Carrying a lower bound's operators from one geometry to the next: 5 electrons in 6 orbitals of H₂N···H···BeH with H1 1.13 Å from N and 1.68 Å from Be

The reacting complex H₂N···H···BeH, with H1 1.13 Å from N and 1.68 Å from Be, in a straight line. Bond lengths in Å: N–H4 1.01. We keep 5 electrons in 6 localized ROHF/6-31G orbitals of the doublet, and freeze the other 10. Filled in the mean field: 1 = σ(N–H4), 2 = σ(H1–N). Half filled: 3 = sp(N) − sp(Be). Empty: 4 = p(Be), 5 = σ*(N–H4), 6 = σ*(N–H1–Be).

Let a_p and b_p remove an up and a down electron from orbital p, and E_pq = a_p†a_q + b_p†b_q. Then H = Σ h_pq E_pq + ½ Σ (pq|rs) (E_pq E_rs − δ_qr E_ps) is defined by these rounded integrals, with h_pq = h_qp and (pq|rs) = (qp|rs) = (rs|pq). Any others are set to zero. That can drop small repulsion integrals, apart from their mean field, which we add to h. With that and the rounding, this H is only a model of the active space. Energies are in millihartree.
h11 = −2688, h22 = −2589, h33 = −1509, h44 = −991, h55 = −1649, h66 = −1527, h12 = −195, h13 = −58, h14 = −16, h15 = −274, h16 = −58, h23 = −252, h25 = −40, h26 = −61, h35 = −42, h36 = −363, h45 = 3, h56 = −12
(11|11) = 751, (11|22) = 449, (11|33) = 270, (11|44) = 166, (11|55) = 675, (11|66) = 414, (22|22) = 659, (22|33) = 372, (22|44) = 232, (22|55) = 426, (22|66) = 628, (33|33) = 392, (33|44) = 322, (33|55) = 259, (33|66) = 386, (44|44) = 365, (44|55) = 162, (44|66) = 257, (55|55) = 663, (55|66) = 396, (66|66) = 658
(12|12) = 23, (15|15) = 171, (16|16) = 17, (23|23) = 68, (25|25) = 18, (26|26) = 154, (34|34) = 43, (36|36) = 61, (56|56) = 15
(11|12) = 23, (11|14) = 16, (11|15) = 45, (11|23) = 100, (11|25) = 20, (11|26) = 83, (11|35) = 18, (11|36) = 103, (22|12) = 32, (22|13) = 22, (22|15) = 102, (22|16) = 29, (22|23) = 80, (22|26) = −40, (22|36) = 104, (33|13) = 15, (33|15) = 39, (33|23) = −26, (33|26) = −21, (44|23) = −44, (44|26) = −22, (44|36) = −49, (55|23) = 94, (55|26) = 81, (55|35) = 16, (55|36) = 97, (66|12) = 21, (66|13) = 19, (66|15) = 97, (66|16) = 25, (66|23) = 46, (66|26) = −87, (66|36) = 88
(12|16) = 18, (12|25) = 15, (15|23) = 39, (15|26) = 42, (15|36) = 39, (23|26) = 58, (23|36) = 51, (25|56) = 15, (26|36) = 24, (34|46) = −18

E₀ is the lowest energy of this finite-basis H for 5 electrons with total spin 1/2. ⟨H⟩ is linear in the moments γ_pq = ⟨E_pq⟩ and Γ(pq|rs) = ⟨E_pq E_rs⟩ − δ_qr γ_ps, the spin-free one- and two-electron reduced density matrices (RDMs). As H is real, we can take the state to be real, with γ_pq = γ_qp and Γ(pq|rs) = Γ(rs|pq) = Γ(qp|sr). Minimizing ⟨H⟩ over all values of the moments that meet a chosen set of necessary conditions is a semidefinite program, and gives a lower bound (the variational 2-RDM method, or bootstrap).

Our operators are the excitations E_pq, the triplet excitations M_pq = √6 b_p†a_q, the singlet pairs S_pq = b_q a_p + b_p a_q, the triplet pairs T_pq = √6 a_q a_p, the hole pairs S† and T†, and c_p = √2 a_p and c†. The square roots only clear fractions. Averaging a state over all directions of its spin leaves γ and Γ unchanged, so we always do so, for trial states too. Then γ and Γ determine the averages of our operators' products. Normal ordering gives
⟨M_pq†M_rs⟩ = 3δ_pr γ_qs − Γ(qp|rs) − 2Γ(qs|rp)
⟨S_pq†S_rs⟩ = Γ(pr|qs) + Γ(ps|qr)
⟨T_pq†T_rs⟩ = Γ(pr|qs) − Γ(ps|qr)

The N-representability conditions that we impose are:
- Sum rules, two for the number of electrons and one for the total spin: Σ γ_pp = 5, Σ_r Γ(pq|rr) = 4γ_pq and Σ Γ(pq|qp) = −4.
- Box bounds: 0 ≤ γ_pp ≤ 2, 0 ≤ Γ(pp|qq) ≤ 4, and any other γ is within ±1 and Γ within ±2.
- ⟨A†A⟩ ≥ 0 for each single operator A above.
- The square O†O has ⟨O†O⟩ ≥ 0 for every real combination O of the operators in a chosen basis, so that their moment matrix ⟨A†B⟩ is positive semidefinite. It has a block for each type of operator, and the constant 1 counts as type E. Complete blocks give the P (S, T), Q (S†, T†) and G (E, M) conditions.

This H is small enough to diagonalize, so we do that first. To make a trial state, we take the main kets of the exact lowest state, and optimize and round their amplitudes. This trial state, which we don't normalize, gives an upper bound. In its kets, pq creates the singlet pair a_p†b_q† + a_q†b_p†, pp creates a_p†b_p†, and a lone p creates a_p†.
ψ = 200|11 22 3⟩ − 18|22 55 3⟩ − 15|11 66 3⟩ + 10|11 36 2⟩ + 7|11 33 6⟩ + 5|11 26 3⟩ + 4|11 33 2⟩ − 4|15 22 6⟩ + 4|15 33 2⟩ − 3|15 26 3⟩ + 2|11 66 2⟩ − 2|12 55 3⟩ − |11 55 3⟩ + |23 55 6⟩ + |55 66 3⟩
Its energy is U ≈ −7725.811, and its correlation energy, counted from its first ket, is 39. The orbitals hold 1.98, 1.98, 1.00, 0.00, 0.02 and 0.02 electrons. By the gap we mean U minus the lower bound, and by a gain or loss a rise or fall of the lower bound. We also solve with complete blocks beforehand, and use that bound and E₀ to judge our progress and decide when to stop.

We start from 61 operators, and add 8 by a quick search that, after each solve, takes the candidate with the highest estimated gain per operator. That gives this basis:
Complete blocks: c, c†
Block E: 1, E11, E12, E13, E15, E16, E22, E23, E26, E33, E34, E35, E36, E43, E44, E51, E55, E62, E66
Block M: M11, M15, M22, M26, M33, M34, M43, M44, M46, M51, M55, M62, M66
Block S: S11, S15, S22, S26, S33, S34, S44, S55, S66
Block S†: S11†, S15†, S22†, S26†, S33†, S34†, S44†, S55†, S66†
Block T: T15, T26, T34
Block T†: T12†, T15†, T26†, T34†
The bound is then −7926.6.

At each step we look for single operators or small groups that would rule out the current minimizer, and shortlist them, mainly by cheap estimates that use ψ. We try each candidate by solving again, and keep the one that raises the bound most per operator. Those that we show or work through are picked afterwards: the winner, and a sample that favours large gains and violations. Choices are made before rounding, and ties or very near ties are broken arbitrarily. Gains, losses and computed bounds follow from the rounded gaps, so a very small gain or loss shows as zero. Moments, matrix entries, weights and other diagnostics are each rounded from unrounded values, so they can disagree in the last digits, or show as zero when small. Numbers are computed in floating point unless they are called proved. Proved bounds are rounded outwards, and the windows between them come from the printed numbers, as do percentages. By the minimizer we mean the optimal moments, taken near their analytic centre if they aren't unique.

The dual solution is a certificate: it writes ⟨H⟩ as the bound plus nonnegative terms, such as weighted squares. A term's slack is its value in ψ, so the slacks add up to the gap and show where the bound, or ψ, falls short. In a tight certificate, an operator's square can therefore have a large weight only if the operator nearly annihilates ψ. A certificate's split into squares isn't unique, so squares that we quote in different places can come from different splits. In tables, O combines the new operators, and perhaps some already in the basis, so that its square has a negative average at the minimizer.

Step 1. The gap is 200.8. We try 24 candidates, and show 8.
Terms with most slack, taking at most one from each block: 32(2 + Γ(11|14)) has 64; the square of E23 + 0.94 E11 + 0.89 E55 − 3.39 + … with weight 147 has 47.
add | O | ⟨O†O⟩ | in ψ | gain
E14 | E14 + 0.7 E11 − 0.6 E22 | −3.0 | 0.07 | 70.6
M14 | M11 − M14 | −13 | <0.1 | 70.1
M36 | M36 + M44 | −7.2 | 0.02 | 52.6
M64 | M34 + M64 | −3.5 | 0 | 40.1
S46 | S34 − S46 | −3.8 | 0 | 52.5
S14† | S11† + S14† | −9.0 | 0.05 | 70.4
S36† | S22† + 0.7 S36† | −1.2 | 0.42 | 40.5
T46 | T34 − T46 | −3.4 | 0 | 38.5
We keep E14, which moves an electron from p(Be) to σ(N–H4). Since E14 takes an electron from the nearly empty p(Be), it nearly annihilates ψ, and its square averages to about 0 there. The new certificate has E14 in the square of E14 + 0.35 E11 + 0.1 E35 − 0.7, with weight 46, and its cross terms with E14 supply all of the coefficient 32 of Γ(11|14) in ⟨H⟩.

If a square averages to −v at the minimizer, forcing it up to zero should raise the bound by about kv²/2, where k is its stiffness. A new operator often gains more than that, since it allows other squares too. One extra solve gives the stiffness of every square: 1/k = gᵀ(∇²Φ)⁻¹g, where g is the gradient of that average with respect to the independent moments, and Φ = −μ Σ log det is the interior-point solver's barrier, summed over the blocks and scalar inequalities, at the central path's point with μ = gap/200. These estimates can be a poor guide, so we leave them out at steps where box bounds account for much of the gap, and out of a step's table, or its set of worked examples, if that has an estimate far above the gap.

Step 2. The gap is 130.2. We try 28 candidates, and show 13.
Slack in each block or other part of the certificate, leaving out any that rounds to zero: single operators 1, E 68, M 40, S 3, S† 2, c 12, c† 4.
(a) The minimizer has Γ(34|46) = 1.93 (0.00 in ψ; coefficient −36 in ⟨H⟩, counting every term with this moment), Γ(33|44) = 0.04, Γ(34|43) = −0.04, Γ(36|44) = 0.03, Γ(44|66) = 0.02 and Γ(46|64) = −0.02. For O = T34 − T46,
⟨O†O⟩ = [Γ(33|44) − Γ(34|43)] + [Γ(44|66) − Γ(46|64)] − 2[Γ(34|46) − Γ(36|44)] = 0.08 + 0.04 − 3.80 = −3.68, against 0 in ψ.
Adding T46 would give the enlarged matrix the lowest eigenvalue −1.8, whose eigenvector's square has stiffness 37, which suggests a gain of 60. It gains 39.8.
(b) The minimizer has Γ(22|36) = 0.60 (0.00 in ψ; coefficient 208 in ⟨H⟩), Γ(22|33) = 1.85, Γ(22|66) = 0.05, Γ(23|32) = −0.70, Γ(23|62) = −0.27 and Γ(26|62) = −0.04. For O = S26 − 0.3 S23,
⟨O†O⟩ = [Γ(22|66) + Γ(26|62)] + 0.09[Γ(22|33) + Γ(23|32)] − 0.6[Γ(22|36) + Γ(23|62)] = 0.010 + 0.104 − 0.198 = −0.084, against 0.091 in ψ.
Adding S23 would give eigenvalue −0.088 and stiffness 26, so we expect 0.1. It gains 5.3.
(c) The minimizer has γ33 = 1.01, γ44 = 0.06, Γ(33|66) = 0.12, Γ(36|63) = 0.06 and Γ(44|44) = 0.00. For O = M44 + 0.7 M63,
⟨O†O⟩ = [3γ44 − 3Γ(44|44)] + 0.49[3γ33 − 2Γ(33|66) − Γ(36|63)] − 1.4[2Γ(34|46) + Γ(36|44)] = 0.18 + 1.34 − 5.45 = −3.93, against 1.5 in ψ.
Adding M63 would give eigenvalue −2.8 and stiffness 10, so we expect 39. It gains 43.2.
Gains from other candidates: E32 → 49.6; E46 → 48.6; E64 → 48.3; M21 → 0.2; M32 → 30.1; M36 → 53.5; M64 → 37.2; S46 → 53.5; T13 → 1.9; T23† and T25† → 1.5.
We keep M36, which moves an electron from σ*(N–H1–Be) to sp(N) − sp(Be) and flips its spin. Since M36 takes an electron from the nearly empty σ*(N–H1–Be), it nearly annihilates ψ, and its square averages to only 0.023 there. The new certificate has M36 in the square of M36 + 0.35 M44 + 0.31 M26 − 0.14 M33 + …, with weight 26, and its cross terms with M36 supply all of the coefficient −36 of Γ(34|46) in ⟨H⟩.

Steps 3 to 8, showing only what we keep:
step | gap | add | O | ⟨O†O⟩ | in ψ | gain
3 | 76.7 | E32 | E26 + 0.5 E32 | −0.31 | 0.23 | 43.5
4 | 33.2 | E63 | E15 + 0.3 E63 | −0.058 | 0.087 | 11.5
5 | 21.68 | E21 | E15 − E21 | −0.092 | 0.040 | 5.56
6 | 16.12 | M32 | M26 − 0.1 M32 − 0.1 M33 − 0.1 M62 | −0.024 | 0.025 | 2.83
7 | 13.29 | S46 | S44 + S46 | −0.095 | 0 | 1.19
8 | 12.10 | T36 | T36 + 0.9 T26 | −0.039 | 0.015 | 0.91

With 8 operators added, the gap is 11.19. We stop here, and accept this gap against the 5.00 that complete blocks would leave. We try removing each operator in turn, and drop 20 that add little. We keep these, with a gap of 11.55:
Block E: all but E24, E25, E31, E34, E41, E42, E43, E44, E45, E46, E52, E53, E54, E56, E61, E64 and E65
Block M: M11, M15, M22, M26, M32, M33, M34, M36, M46, M51, M55, M62, M66
Block S: S11, S15, S22, S26, S33, S34, S44, S46, S55, S66
Block S†: S11†, S15†, S22†, S26†, S33†, S55†, S66†
Block T: T26, T36
Block T†: T12†, T15†
Block c: c4, c5, c6

The sum-of-squares certificate for the conditions that we chose, rounded to rational numbers and verified in exact arithmetic, proves E₀ ≥ −7737.37. These are some of its main squares:
weight | operator | slack
449 | E15 + 0.18 E66 + 0.17 E22 − 0.64 + … | 0.8
331 | E11 + 0.9 E55 + 0.36 E23 − 2.66 + … | 1.0
204 | E22 + 0.94 E66 + 0.41 E36 − 2.13 + … | 0.7
151 | M26 + 0.26 M22 + 0.19 M66 + 0.19 M36 + … | 1.5
The sum E22 + E66 counts the electrons in σ(H1–N) and σ*(N–H1–Be) together, and that number fluctuates much less than its parts: its variance is 0.0035 in ψ, against 0.029 for E66 alone.
The sum E11 + E55 counts the electrons in σ(N–H4) and σ*(N–H4) together, and that number fluctuates much less than its parts: its variance is 0.00029 in ψ, against 0.034 for E11 alone.
The sum E22 + E66 counts the electrons in σ(H1–N) and σ*(N–H1–Be) together, and that number fluctuates much less than its parts: its variance is 0.0035 in ψ, against 0.033 for E22 alone.

With the trial state, we have proved −7737.37 ≤ E₀ ≤ −7725.81, a window of 11.56, or 30% of ψ's correlation energy. Our earlier diagonalization gave E₀ ≈ −7726.51, so the lower bound is off by 10.86 and the upper by 0.70.

The next geometry: 5 electrons in 6 orbitals of H₂N···H···BeH with H1 1.41 Å from N and 1.40 Å from Be. The orbitals are now 1 = σ(N–H4), 2 = σ(N–H1–Be), 3 = p(N) − sp(Be), 4 = pz(Be), 5 = σ*(N–H4), 6 = σ*(H1–Be). We number each geometry's orbitals to match the last as well as we can, by their names, integrals and mean-field density, and carry each operator over by those numbers. H now has these integrals:
h11 = −2659, h22 = −2074, h33 = −1983, h44 = −1005, h55 = −1610, h66 = −1183, h12 = −77, h13 = −83, h14 = −14, h15 = −246, h16 = 10, h23 = −310, h26 = −169, h35 = −13, h36 = 231, h45 = 2, h56 = −5
(11|11) = 754, (11|22) = 320, (11|33) = 474, (11|44) = 166, (11|55) = 675, (11|66) = 294, (22|22) = 524, (22|33) = 406, (22|44) = 295, (22|55) = 302, (22|66) = 526, (33|33) = 510, (33|44) = 229, (33|55) = 446, (33|66) = 383, (44|44) = 366, (44|55) = 162, (44|66) = 308, (55|55) = 662, (55|66) = 280, (66|66) = 572
(13|13) = 38, (15|15) = 170, (23|23) = 100, (24|24) = 21, (26|26) = 121, (34|34) = 14, (35|35) = 23, (36|36) = 54, (46|46) = 22
(11|14) = 14, (11|15) = 45, (11|16) = −10, (11|23) = 126, (11|35) = 14, (11|36) = −101, (22|13) = 30, (22|15) = 50, (22|23) = −22, (22|26) = 119, (22|36) = −25, (33|12) = 11, (33|13) = 23, (33|15) = 111, (33|23) = 98, (33|26) = 21, (33|35) = −10, (33|36) = −86, (44|13) = 11, (44|23) = −62, (44|26) = −13, (44|36) = 45, (55|14) = 13, (55|15) = 12, (55|23) = 115, (55|36) = −94, (66|13) = 28, (66|15) = 47, (66|23) = −35, (66|26) = 148, (66|36) = −22
(12|13) = 18, (12|35) = 10, (13|15) = 15, (13|16) = −13, (13|35) = 20, (15|23) = 45, (15|35) = −18, (15|36) = −38, (23|26) = −10, (23|36) = −60, (24|34) = −17, (24|46) = −20, (25|35) = 10, (26|36) = −22, (34|46) = 17

As before, we first diagonalize H, solve with complete blocks, and make a trial state:
ψ = 200|11 22 3⟩ − 17|22 55 3⟩ − 15|11 66 3⟩ − 14|11 36 2⟩ − 7|11 26 3⟩ + 5|15 33 2⟩ + 5|22 35 1⟩ + 4|11 22 6⟩ − 4|11 33 2⟩ − 4|11 44 2⟩ − 4|11 44 3⟩ − 3|11 66 2⟩ + 3|15 22 6⟩ + 2|15 22 3⟩ − 2|22 55 1⟩ + |36 55 2⟩
Its energy is U ≈ −7304.801, and its correlation energy, counted from its first ket, is 36. The orbitals hold 1.98, 1.98, 1.00, 0.00, 0.02 and 0.02 electrons.

With the same 57 operators, the bound is −7636 and the gap is 331. This is what removing some of them would lose, for the last H and for this one:
operator | loss before | loss now
E36 | 108.3 | 93
E63 | 10.40 | 14
M55 | 61.5 | 40
M66 | 0.99 | 1
S34 | 72.4 | 68
S46 | 72.4 | 68
T15† | 102.8 | 0

Step 1. The gap is 331. We try 30 candidates, and show 10.
(a) The minimizer has Γ(24|46) = 2 (0.00 in ψ; coefficient −40 in ⟨H⟩), γ44 = 0.04, γ66 = 0.03, Γ(22|66) = 0.00, Γ(26|44) = 0.01, Γ(26|62) = 0.00 and Γ(44|44) = 0.01. For O = M26 + M44,
⟨O†O⟩ = [3γ66 − 2Γ(22|66) − Γ(26|62)] + [3γ44 − 3Γ(44|44)] − 2[2Γ(24|46) + Γ(26|44)] = 0.09 + 0.09 − 8.02 = −7.84, against 0.05 in ψ.
Adding M44 would constrain Γ(24|46) and Γ(24|43), whose box-bound terms have slack 80 + 68 = 148. It gains 140.
(b) The minimizer has Γ(24|43) = 2 (0.00 in ψ; coefficient −34 in ⟨H⟩), Γ(22|44) = 0.04, Γ(23|44) = 0.03, Γ(24|42) = −0.04, Γ(33|44) = 0.01 and Γ(34|43) = −0.01. For O = S24 − S34,
⟨O†O⟩ = [Γ(22|44) + Γ(24|42)] + [Γ(33|44) + Γ(34|43)] − 2[Γ(23|44) + Γ(24|43)] = 0.00 + 0.00 − 4.06 = −4.06, against 0 in ψ.
Adding S24 would constrain Γ(24|46) and Γ(24|43), whose box-bound terms have slack 80 + 68 = 148. It gains 149.
Gains from other candidates: E24, E34 and E64 → 147; E31 → 52; E52 → 33; S13 → 2; S23 → 108; S36 → 51; S36† → 48; T24, T34 and T46 → 132.
We keep S24, which takes a singlet pair from σ(N–H1–Be) and pz(Be). The new certificate has S24 in the square of S24 − 0.85 S46 − 0.72 S34 + …, with weight 24, and its cross terms with S24 supply all of the coefficient −40 of Γ(24|46) in ⟨H⟩.

Step 2. The gap is 182.2. We try 30 candidates, and show 8.
Terms with most slack: 34(2 − Γ(24|34)) has 67; 26(2 − Γ(13|16)) has 52; 20(2 + Γ(25|35)) has 40.
The off-diagonal moments that lower the minimizer's energy most, relative to ψ, are Γ(24|34) = 2 (0.02 in ψ; coefficient −34 in ⟨H⟩), Γ(13|16) = 2 (0.00 in ψ; coefficient −26 in ⟨H⟩), Γ(25|35) = −2 (0.00 in ψ; coefficient 20 in ⟨H⟩) and γ23 = 0.08 (0.02 in ψ; coefficient −620 in ⟨H⟩).
add | O | ⟨O†O⟩ | in ψ | gain
E25 | E25 + 0.9 E35 | −0.22 | 0.006 | 1.0
E31 | E16 − 0.8 E31 | −2.6 | 0.64 | 52.6
M16, M31 | M16 + 0.8 M31 | −7.7 | 1.9 | 50.7
M42 | M34 + 0.6 M42 | −5.0 | 2.1 | 59.6
S23 | S44 − 0.9 S23 | −6.4 | 0.74 | 108.7
S36 | S36 − 0.6 S11 | −3.4 | 1.4 | 50.4
S23†, S44† | S23† − 0.6 S44† | −3.4 | 1.4 | 101.2
S36† | S11† − 0.9 S36† | −6.3 | 0.84 | 48.8
We keep S23, which takes a singlet pair from σ(N–H1–Be) and p(N) − sp(Be).

Steps 3 to 5, showing only what we keep:
step | gap | add | O | ⟨O†O⟩ | in ψ | gain
3 | 73.5 | E31 | E16 − 0.8 E31 | −2.6 | 0.64 | 52.8
4 | 20.73 | E53 | E15 − 0.7 E13 − 0.3 E53 | −0.092 | 0.091 | 6.03
5 | 14.70 | S36 | S36 + 0.9 S44 − 0.2 S23 | −0.076 | 0.0079 | 1.65

With 5 operators added, the gap is 13.05. We stop here, and accept this gap against the 6.31 that complete blocks would leave. We try removing each operator in turn, and drop 11 that add little. We keep these, with a gap of 13.35:
Block E: all but E24, E25, E34, E41, E42, E43, E44, E45, E46, E52, E54, E56, E61, E64 and E65
Block M: M11, M15, M22, M26, M32, M33, M51, M55, M62, M66
Block S: all but S12, S13, S14, S15, S16, S25, S35, S45 and S56
Block S†: S11†, S22†, S33†, S66†
Block c: c4, c5, c6

The sum-of-squares certificate for the conditions that we chose, rounded to rational numbers and verified in exact arithmetic, proves E₀ ≥ −7318.16. These are some of its main squares:
weight | operator | slack
450 | E15 + 0.2 E33 + 0.11 E51 − 0.46 + … | 1.7
377 | E11 + 0.93 E55 + 0.4 E23 − 2.22 + … | 0.9
148 | M26 + 0.37 M66 − 0.2 M22 − 0.09 M62 + … | 1.0
67 | M15 − 0.12 M11 + 0.1 M55 − 0.1 M51 + … | 0.3
To see why E15 and E51 go together, note that E15|22 55 3⟩ = E51|11 22 3⟩. These kets have amplitudes −17 and 200 in ψ, so they cancel in E15 + 0.085 E51. Its square averages to 0.0036 in ψ, against 0.018 for E15 alone.

With the trial state, we have proved −7318.16 ≤ E₀ ≤ −7304.80, a window of 13.36, or 37% of ψ's correlation energy. Our earlier diagonalization gave E₀ ≈ −7305.67, so the lower bound is off by 12.49 and the upper by 0.87.

The next geometry: 5 electrons in 6 orbitals of H₂N···H···BeH with H1 1.71 Å from N and 1.32 Å from Be. The orbitals are now 1 = σ(N–H4), 2 = σ(H1–Be), 3 = p(N), 4 = pz(Be), 5 = σ*(N–H4), 6 = σ*(H1–Be). H now has these integrals:
h11 = −2585, h22 = −1818, h33 = −2068, h44 = −978, h55 = −1552, h66 = −1009, h12 = −34, h13 = −59, h14 = −10, h15 = −223, h23 = −181, h25 = −9, h26 = −225, h35 = −5, h36 = 107, h45 = 1, h56 = −8
(11|11) = 755, (11|22) = 248, (11|33) = 542, (11|44) = 155, (11|55) = 676, (11|66) = 236, (22|22) = 545, (22|33) = 309, (22|44) = 321, (22|55) = 237, (22|66) = 530, (33|33) = 634, (33|44) = 183, (33|55) = 507, (33|66) = 295, (44|44) = 365, (44|55) = 152, (44|66) = 321, (55|55) = 661, (55|66) = 227, (66|66) = 556
(13|13) = 46, (15|15) = 172, (23|23) = 39, (24|24) = 28, (26|26) = 128, (35|35) = 26, (36|36) = 18, (46|46) = 26
(11|14) = 10, (11|15) = 44, (11|23) = 76, (11|26) = 30, (11|35) = 7, (11|36) = −57, (22|13) = 21, (22|15) = 28, (22|23) = −49, (22|25) = 9, (22|26) = 112, (33|13) = 16, (33|15) = 137, (33|23) = 87, (33|26) = 44, (33|35) = −7, (33|36) = −66, (44|13) = 9, (44|15) = 8, (44|23) = −42, (44|25) = 6, (44|26) = −26, (44|36) = 26, (55|14) = 9, (55|15) = 11, (55|23) = 69, (55|26) = 27, (55|36) = −53, (66|13) = 20, (66|15) = 28, (66|16) = −6, (66|23) = −46, (66|25) = 9, (66|26) = 137
(12|13) = 10, (12|35) = 6, (13|15) = 10, (13|16) = −7, (13|26) = 7, (13|35) = 27, (15|23) = 25, (15|26) = 6, (15|35) = −12, (15|36) = −21, (23|36) = −19, (24|34) = −10, (24|46) = −25, (26|36) = −21, (34|46) = 9

As before, we first diagonalize H, solve with complete blocks, and make a trial state:
ψ = 200|11 22 3⟩ − 18|22 55 3⟩ − 16|11 66 3⟩ + 7|22 35 1⟩ − 6|11 44 3⟩ − 5|11 36 2⟩ − 4|11 66 2⟩ − 3|11 44 2⟩ + 3|15 22 3⟩ + 3|15 33 2⟩ − 2|11 26 3⟩ + 2|15 22 6⟩ + |55 66 3⟩
Its energy is U ≈ −6995.691, and its correlation energy, counted from its first ket, is 31. The orbitals hold 1.98, 1.98, 1.00, 0.00, 0.02 and 0.01 electrons, each rounded separately.

With the same 51 operators, the bound is −7099.6 and the gap is 103.9. This is what removing some of them would lose, for the last H and for this one:
operator | loss before | loss now
E13 | 121.9 | 96.4
E21 | 33.2 | 13.0
E33 | 641 | 668
E36 | 91.0 | 51.8
E63 | 14.71 | 7.6
M22 | 2.00 | 0.7
M66 | 1.20 | 0.6
S11 | 2.85 | 0.8
S66 | 48.0 | 53.5

Step 1. The gap is 103.9. We try 29 candidates, and show 7.
Terms with most slack: 14(2 + Γ(22|25)) has 27; 14(2 + Γ(25|66)) has 27; 7.6(2 + Γ(25|44)) has 15.
Off the diagonal, the energy is lowered most by Γ(22|25) = −2 (0.00 in ψ; coefficient 18 in ⟨H⟩), Γ(25|66) = −2 (0.00 in ψ; coefficient 18 in ⟨H⟩) and Γ(25|44) = −2 (0.00 in ψ; coefficient 12 in ⟨H⟩).
add | O | ⟨O†O⟩ | in ψ | gain
E25 | E25 + E66 | −4.0 | 0.03 | 95.9
E52 | E52 − E55 + E66 | −6.0 | 2.0 | 91.7
M25 | M25 + M55 | −12 | <0.1 | 77.3
M52 | M55 + 0.6 M52 | −5.1 | 2.1 | 55.4
S25† | S22† + S25† | −8.0 | 0.04 | 35.8
T12†, T15† | T12† − T15† | −4.0 | <0.01 | 23.6
T23†, T35† | T23† + 0.5 T35† | −1.2 | 0.77 | 19.4
We keep E25, which moves an electron from σ*(N–H4) to σ(H1–Be). Note that E25|15 33 2⟩ = E31|11 22 3⟩. These kets have amplitudes 3 and 200 in ψ, so they cancel in E25 − 0.015 E31. Its square averages to 0.000052 in ψ, against 0.00027 for E25 alone. The new certificate has E25 in the square of E11 + E33 − 0.79 E25 − 0.5 E66 − 2 + …, with weight 7.6, and its cross terms with E25 supply 6.0 of the coefficient 18 of Γ(25|66) in ⟨H⟩.

With 1 operator added, the gap is 8.01. We stop here, and accept this gap against the 4.82 that complete blocks would leave. We try removing each operator in turn, and drop M32 and S66†, which add little. The gap is then 8.17.

The sum-of-squares certificate for the conditions that we chose, rounded to rational numbers and verified in exact arithmetic, proves E₀ ≥ −7003.86. These are some of its main squares:
weight | operator | slack
480 | E15 + 0.22 E33 + 0.14 E55 − 0.57 + … | 0.9
428 | E11 + 0.96 E55 + 0.41 E33 − 2.19 + … | 0.4
120 | M15 + 0.23 M55 + 0.12 M11 − 0.1 M51 + … | 0.4
120 | M26 + 0.51 M66 − 0.11 M22 − 0.09 M62 + … | 0.5

With the trial state, we have proved −7003.86 ≤ E₀ ≤ −6995.69, a window of 8.17, or 26% of ψ's correlation energy. Our earlier diagonalization gave E₀ ≈ −6996.30, so the lower bound is off by 7.56 and the upper by 0.61.

Here is a summary, with the gap that each H has if we give it the final basis, or complete blocks:
H1–N minus H1–Be in Å | gap at first | added | dropped | kept | gap then | with the final basis | with complete blocks
−0.55 | 200.8 | 8 | 20 | 57 | 11.55 | 16.39 | 5.00
0.01 | 331 | 5 | 11 | 51 | 13.35 | 13.37 | 6.31
0.39 | 103.9 | 1 | 2 | 50 | 8.17 | 8.17 | 4.82